Cutting a 12-site piece of the triangular lattice into fragments: lower bounds in the Hubbard model

The sites, with one orbital each, lie on a triangular grid:

   1
 2   3   4   5       6
       7       8   9
        10  11  12

The 16 nearest-neighbour bonds are 1–2–3–4–5, 8–9, 10–11–12, 1–3, 3–7, 4–7, 5–8, 6–9, 7–10, 8–11, 8–12 and 9–12. The Hamiltonian is H = −t Σ hᵢⱼ + U Σ nᵢ↑nᵢ↓, where hᵢⱼ = Σσ (c†ᵢσ cⱼσ + h.c.) hops along a bond. Here t = −1 and U = 4, so energies are in units of |t|.

We bound E₀, the lowest energy of this finite lattice model with eight electrons, using interacting pieces of at most six sites.

Bounds are rounded outwards (lower ones down, upper ones up, after a tiny safety margin that can shift even round values), unless marked “about”. Gaps and percentages come from the printed numbers.

From above, the best determinant found, with Sᶻ = 1, gives −9.189 and a Lanczos vector of spin 1 over 245,025 determinants gives E₀ ≤ −10.138, with a hopping energy of −11.7. For a lower bound, put xᵢ = nᵢ − 1 and qᵢ = xᵢ²/2. Since Σxᵢ = −4, the on-site terms equal 4Σqᵢ − 8, and any multiple μ(Σxᵢ + 4) can be subtracted. If H is cut into pieces, E₀ is at least the sum of their lowest eigenvalues, each taken over all electron numbers N and spins S (Anderson's bound).

Start with the bonds. Each term is shared equally among those of the 16 pieces that contain it. Here μ = −3.6, which leaves a constant of 6.4. Like pieces share a row.

piece | how many | N, S | energy ≥
h₁₂ + 2(q₁ + q₂) + 1.8(x₁ + x₂) | 1 | 1, 1/2 | −1.801
h₁₃ + 2q₁ + q₃ + 1.8x₁ + 0.9x₃ | 3 | 1, 1/2 | −1.620
h₃₄ + q₃ + (4/3)q₄ + 0.9x₃ + 1.2x₄ | 5 | 2, 0 | −1.513
h₄₅ + (4/3)q₄ + 2q₅ + 1.2x₄ + 1.8x₅ | 3 | 1, 1/2 | −1.676
h₄₇ + (4/3)(q₄ + q₇) + 1.2(x₄ + x₇) | 3 | 1, 1/2 | −1.534
h₆₉ + 4q₆ + (4/3)q₉ + 3.6x₆ + 1.2x₉ | 1 | 1, 1/2 | −2.201

So E₀ ≥ 6.4 − 1.801 − 3×1.620 − 5×1.513 − 3×1.676 − 3×1.534 − 2.201 = −19.657. The pieces' ground states disagree: ⟨q₉⟩ is 0.132 in {6, 9} but 0.250 in {9, 12} (the symmetry-averaged trial state has 0.204). Moving a little of a term to the piece where it contributes the higher energy raises the sum.

The next table tunes the shares, then adds a free-electron piece that spans the whole graph (its minimum is −Σ|one-electron levels|), and then lets overlapping pieces trade terms Sᵢ·Sⱼ, xᵢxⱼ and longer hops that cancel in the sum. Each entry has its own tuned μ. A piece that lies inside a larger one is dropped.

pieces | how many | sites in each | equal | tuned | free piece | trades | gap/hopping energy | seconds
bonds | 16 | 2 | −19.43 | −18.80 | −12.67 | −12.67 | 22% | 1.8
stars (a site and its neighbours) | 8 | 3–5 | −12.46 | −11.64 | −11.51 | −11.02 | 7.5% | 3.2
connected triples | 23 | 3 | −16.64 | −12.61 | −12.23 | −11.83 | 14% | 6.8
connected sets of four | 32 | 4 | −14.19 | −11.81 | −11.70 | −11.09 | 8.1% | 22
bonds with all their neighbours | 9 | 5–6 | −11.73 | −10.85 | −10.85 | −10.65 | 4.4% | 31

For the bonds with all their neighbours, the three steps remove 55%, 0% and 13% of the equal shares' gap. Without the free piece, the tuned bonds do worse than simply dropping U, which gives about −13.34.

Here is a whole certificate on the bonds with all their neighbours, with the shares from the column “tuned” rounded. Here μ = −2.15, which leaves a constant of 0.6. One piece is left with no terms. A piece's slack is its mean in the trial state less its bound.

piece | copies | N, S | energy ≥ | slack
0.49(h₁₂ + h₁₃ + h₂₃) + 0.32h₃₄ + 0.29h₃₇ + 0.09h₄₅ + 0.21h₄₇ + 1.98(q₁ + q₂) + 1.9q₃ + 0.7q₄ + 0.12q₅ + 0.22q₇ + 1.07(x₁ + x₂) + 0.95x₃ + 0.43x₄ + 0.08x₅ + 0.22x₇ | 1 | 4, 1 | −1.564 | 0.054
0.51(h₁₂ + h₁₃ + h₂₃) + 0.3h₃₄ + 0.33h₃₇ + 0.22h₄₇ + 0.11h₇,₁₀ + 2.02(q₁ + q₂) + 1.98q₃ + 0.19q₄ + 0.84q₇ + 0.16q₁₀ + 1.08(x₁ + x₂) + 0.99x₃ + 0.22x₄ + 0.5x₇ + 0.11x₁₀ | 1 | 4, 0 | −1.636 | 0.052
0.29h₃₄ + 0.13h₃₇ + 0.78h₄₅ + 0.31h₄₇ + 0.42h₅₈ + 0.04(q₃ + q₇) + 2.77q₄ + 2.6q₅ + 0.68q₈ + 0.12x₃ + 1.29x₄ + 1.31x₅ + 0.13x₇ + 0.22x₈ | 1 | 4, 0 | −1.529 | 0.176
0.09h₃₄ + 0.25h₃₇ + 0.26h₄₇ + 0.61h₇,₁₀ + 0.37h₁₀,₁₁ + 0.08q₃ + 0.07q₄ + 2.32q₇ + 2.09q₁₀ + 0.53q₁₁ + 0.09x₃ + 0.1x₄ + 1.06x₇ + 1.09x₁₀ + 0.23x₁₁ | 1 | 4, 1 | −1.253 | 0.116
0.13h₄₅ + 0.14h₅₈ + 0.04h₈₉ + 0.06h₈,₁₁ + 0.07h₈,₁₂ + 0.02h₉,₁₂ + 0.03h₁₁,₁₂ + 0.27q₄ + 0.56q₅ + 0.47q₈ + 0.05q₉ + 0.07q₁₁ + 0.11q₁₂ + 0.11x₄ + 0.27x₅ + 0.19x₈ + 0.03x₉ + 0.05x₁₁ + 0.06x₁₂ | 1 | 4, 0 | −0.347 | 0.046
0.3h₅₈ + h₆₉ + 0.79(h₈₉ + h₉,₁₂) + 0.43h₈,₁₁ + 0.62h₈,₁₂ + 0.52h₁₁,₁₂ + 0.53q₅ + 4q₆ + 1.86q₈ + 3.65q₉ + 0.99q₁₁ + 2.72q₁₂ + 0.36x₅ + 2.15x₆ + 1.16x₈ + 1.99x₉ + 0.46x₁₁ + 1.46x₁₂ | 1 | 4, 0 | −3.129 | 0.080
0.14h₅₈ + 0.17h₈₉ + 0.34h₈,₁₁ + 0.26(h₈,₁₂ + h₁₀,₁₁) + 0.19h₉,₁₂ + 0.29h₁₁,₁₂ + 0.19q₅ + 0.96q₈ + 0.3q₉ + 0.37q₁₀ + 1.29q₁₁ + 1.03q₁₂ + 0.13(x₅ + x₉) + 0.52x₈ + 0.21x₁₀ + 0.76x₁₁ + 0.53x₁₂ | 1 | 5, 1/2 | −1.121 | 0.106
0.28h₇,₁₀ + 0.17h₈,₁₁ + 0.05h₈,₁₂ + 0.37h₁₀,₁₁ + 0.16h₁₁,₁₂ + 0.58q₇ + 0.03q₈ + 1.38q₁₀ + 1.12q₁₁ + 0.14q₁₂ + 0.24x₇ + 0.06x₈ + 0.74x₁₀ + 0.65x₁₁ + 0.1x₁₂ | 1 | 3, 1/2 | −0.878 | 0.088

So E₀ ≥ 0.6 − 1.564 − 1.636 − 1.529 − 1.253 − 0.347 − 3.129 − 1.121 − 0.878 = −10.857. The slacks add up to 0.718, which is this certificate's gap up to rounding, and 25% of that lies in the piece on {3, 4, 5, 7, 8}. The best entry in the table of all the cuts gives −10.65 ≤ E₀ ≤ −10.138.